Building the Kantorovich potential of three atoms on 13 sites of a square lattice

A finite lattice model has three atoms, at most one per site. The sites are A (2,0), B (2,1), C (1,2), D (2,2), E (3,2), F (0,3), G (1,3), H (2,3), J (3,3), K (1,4), L (2,4), M (3,4), P (2,5):

      A
      B
    C D E
  F G H J
    K L M
      P

The soft-core pair energy 200/(1 + r⁶/64) is rounded to w = 197, 178, 100, 68, 22, 16, 12, 6, 3, 3, 1 at squared distances r² = 1, 2, 4, 5, 8, 9, 10, 13, 16, 17, 25. The mean occupations are ρ = A 0.25, B 0.25, C 0.15, D 0.25, E 0.4, F 0.05, G 0.15, H 0.2, J 0.4, K 0.1, L 0.2, M 0.4, P 0.2. A plan is a mixture of configurations (lists of occupied sites) with these means, and V is the least mean repulsion of any plan. No quantum state with these occupations has less.

The pair energies are
    B   C   D   E   F   G   H   J   K   L   M   P
A 197  68 100  68   6  12  16  12   3   3   3   1
B     178 197 178  22  68 100  68  12  16  12   3
C         197 100 178 197 178  68 100  68  22  12
D             197  68 178 197 178  68 100  68  16
E                  12  68 178 197  22  68 100  12
F                     197 100  16 178  68  12  22
G                         197 100 197 178  68  68
H                             197 178 197 178 100
J                                  68 178 197  68
K                                     197 100 178
L                                         197 197
M                                             178

Given any potential u on the sites, call a configuration's repulsion minus its sum of u its net energy. If c is the lowest of the 286 net energies, averaging gives V ≥ c + Σ u_i ρ_i. Start from u = 0. The lowest configuration is AFM, so V ≥ c = 6 + 3 + 12 = 21.

If every lowest configuration has at most k atoms in a set S, but ρ(S) > k, raising u on S by δ gains δ(ρ(S) − k), until a fuller configuration ties. Each step scans many sets for an S with a large gain. It lists the configurations that are lowest, then one that ties with them soonest and its present net energy.
1. S = DEHJLM has ρ = 1.85 but gets 1 from AFM. EFM has 2 there, at 124, so δ = 103. Now u = (0, 0, 0, 103, 103, 0, 0, 103, 103, 0, 103, 103, 0), c = −82, V ≥ 108.55.
2. S = BCDEGHJKLMP has ρ = 2.7 but gets at most 2 from AFM, EFM. CEM has 3 there, at 222 − 103 − 103 = 16, so δ = 98. Now u = (0, 98, 98, 201, 201, 0, 98, 201, 201, 98, 201, 201, 98), c = −278, V ≥ 177.15.
3. S = AGHJ has ρ = 1 but gets none from CEM, EFM, EKM. EGM has 1 there, at 236 − 201 − 98 − 201 = −264, so δ = 14. Now u = (14, 98, 98, 201, 201, 0, 112, 215, 215, 98, 201, 201, 98), c = −278, V ≥ 191.15.
4. S = H has ρ = 0.2 but gets none from CEM, EFM, EGM, EKM. AHM has 1 there, at 197 − 14 − 215 − 201 = −233, so δ = 45. Now u = (14, 98, 98, 201, 201, 0, 112, 260, 215, 98, 201, 201, 98), c = −278, V ≥ 200.15.
5. S = CDFGHJKL has ρ = 1.5 but gets 1 from AHM, CEM, EFM, EGM, EKM. AHJ has 2 there, at 225 − 14 − 260 − 215 = −264, so δ = 14. Now u = (14, 98, 112, 215, 201, 14, 126, 274, 229, 112, 215, 201, 98), c = −292, V ≥ 207.15.
6. S = ABCDFG has ρ = 1.1 but gets at most 1 from AHJ, AHM, CEL, CEM, DKM, EFM, EGM, EKM. DFM has 2 there, at 148 − 215 − 14 − 201 = −282, so δ = 10. Now u = (24, 108, 122, 225, 201, 24, 136, 274, 229, 112, 215, 201, 98), c = −302, V ≥ 208.15.
7. S = BDEHJLMP has ρ = 2.3 but gets 2 from AHJ, AHM, CEL, CEM, DFM, DKM, EFM, EGM. BLM has 3 there, at 225 − 108 − 215 − 201 = −299, so δ = 3. Now u = (24, 111, 122, 228, 204, 24, 136, 277, 232, 112, 218, 204, 101), c = −308, V ≥ 209.05.
8. S = ABCDG has ρ = 1.05 but gets at most 1 from AHJ, AHM, BLM, CEL, CEM, DEP, DFM, DKM, EFM, EGM. BGM has 2 there, at 148 − 111 − 136 − 204 = −303, so δ = 5. Now u = (29, 116, 127, 233, 204, 24, 141, 277, 232, 112, 218, 204, 101), c = −313, V ≥ 209.3.
9. S = BEFJ has ρ = 1.1 but gets at most 1 from AHJ, AHM, BGM, BLM, CEL, CEM, DEP, DFM, DKM, EGM. BJK has 2 there, at 148 − 116 − 232 − 112 = −312, so δ = 1. Now u = (29, 117, 127, 233, 205, 25, 141, 277, 233, 112, 218, 204, 101), c = −314, V ≥ 209.4.
10. S = ACDGJKLMP has ρ = 2.1 but gets 2 from AHJ, BGM, BJK, BLM, CEL, CEM, DEP, DFM, EGM. CJP has 3 there, at 148 − 127 − 233 − 101 = −313, so δ = 1. Now u = (30, 117, 128, 234, 205, 25, 142, 277, 234, 113, 219, 205, 102), c = −316, V ≥ 209.5.

No set is short now, yet the lowest configurations still can't be mixed into ρ. Maximizing over all potentials at once, a linear program, gives u = (31, 117, 128, 242, 205, 17, 142, 268, 242, 105, 219, 205, 94), c = −316 and V ≥ 210.35. Its lowest configurations do yield a plan, which attains that bound:
probability | configuration | repulsion | sum of u
0.2 | AHJ | 16 + 12 + 197 = 225 | 541
0.15 | DEP | 197 + 16 + 12 = 225 | 541
0.1 | BJL | 68 + 16 + 178 = 262 | 578
0.1 | CEM | 100 + 22 + 100 = 222 | 538
0.1 | EGM | 68 + 100 + 68 = 236 | 552
0.05 | AEL | 68 + 3 + 68 = 139 | 455
0.05 | BGM | 68 + 12 + 68 = 148 | 464
0.05 | BJK | 68 + 12 + 68 = 148 | 464
0.05 | BLM | 16 + 12 + 197 = 225 | 541
0.05 | CJP | 68 + 12 + 68 = 148 | 464
0.05 | DFM | 68 + 68 + 12 = 148 | 464
0.05 | DKM | 68 + 68 + 100 = 236 | 552
Hence V = 0.2·225 + 0.15·225 + 0.1·262 + 0.1·222 + 0.1·236 + 0.05·139 + 0.05·148 + 0.05·148 + 0.05·225 + 0.05·148 + 0.05·148 + 0.05·236 = 210.35, which is 230.75 below the mean field, Σ_{i<j} w_ij ρ_i ρ_j ≈ 441.1. Relative to that 230.75, the gap was 82% initially, 14% after step 2, 1.4% after step 5, 0.46% after step 8 and 0.37% after step 10.

Since c doesn't depend on ρ, the same u is a tangent bound for every other density:
charge moved | tangent bound | exact | an optimal plan
0.05 from G to A | 210.35 − 0.05·111 = 204.8 | 204.8 | 0.2 AHJ + 0.15 CEM + 0.1 AEL + 0.1 BJK + 0.1 BLM + 0.1 DEP + 0.1 DJP + 0.05 BGM + 0.05 DFM + 0.05 EGM
0.1 from G to E | 210.35 + 0.1·63 = 216.65 | 218.75 | 0.2 AHJ + 0.2 DEP + 0.15 CEM + 0.1 BJL + 0.05 AEL + 0.05 BJK + 0.05 BJM + 0.05 BLM + 0.05 DKM + 0.05 EFM + 0.05 EGM
0.2 from A to J | 210.35 + 0.2·211 = 252.55 | 265.4 | 0.2 BJL + 0.15 DJP + 0.15 EGM + 0.1 CEM + 0.1 DHM + 0.1 EJK + 0.05 AHJ + 0.05 BHJ + 0.05 CJP + 0.05 EFM
0.2 from H to J | 210.35 − 0.2·26 = 205.15 | 213.5 | 0.2 DJP + 0.15 CEM + 0.1 AEL + 0.1 AGJ + 0.1 BJK + 0.1 BJM + 0.05 AJL + 0.05 BJL + 0.05 DEM + 0.05 EFM + 0.05 EGM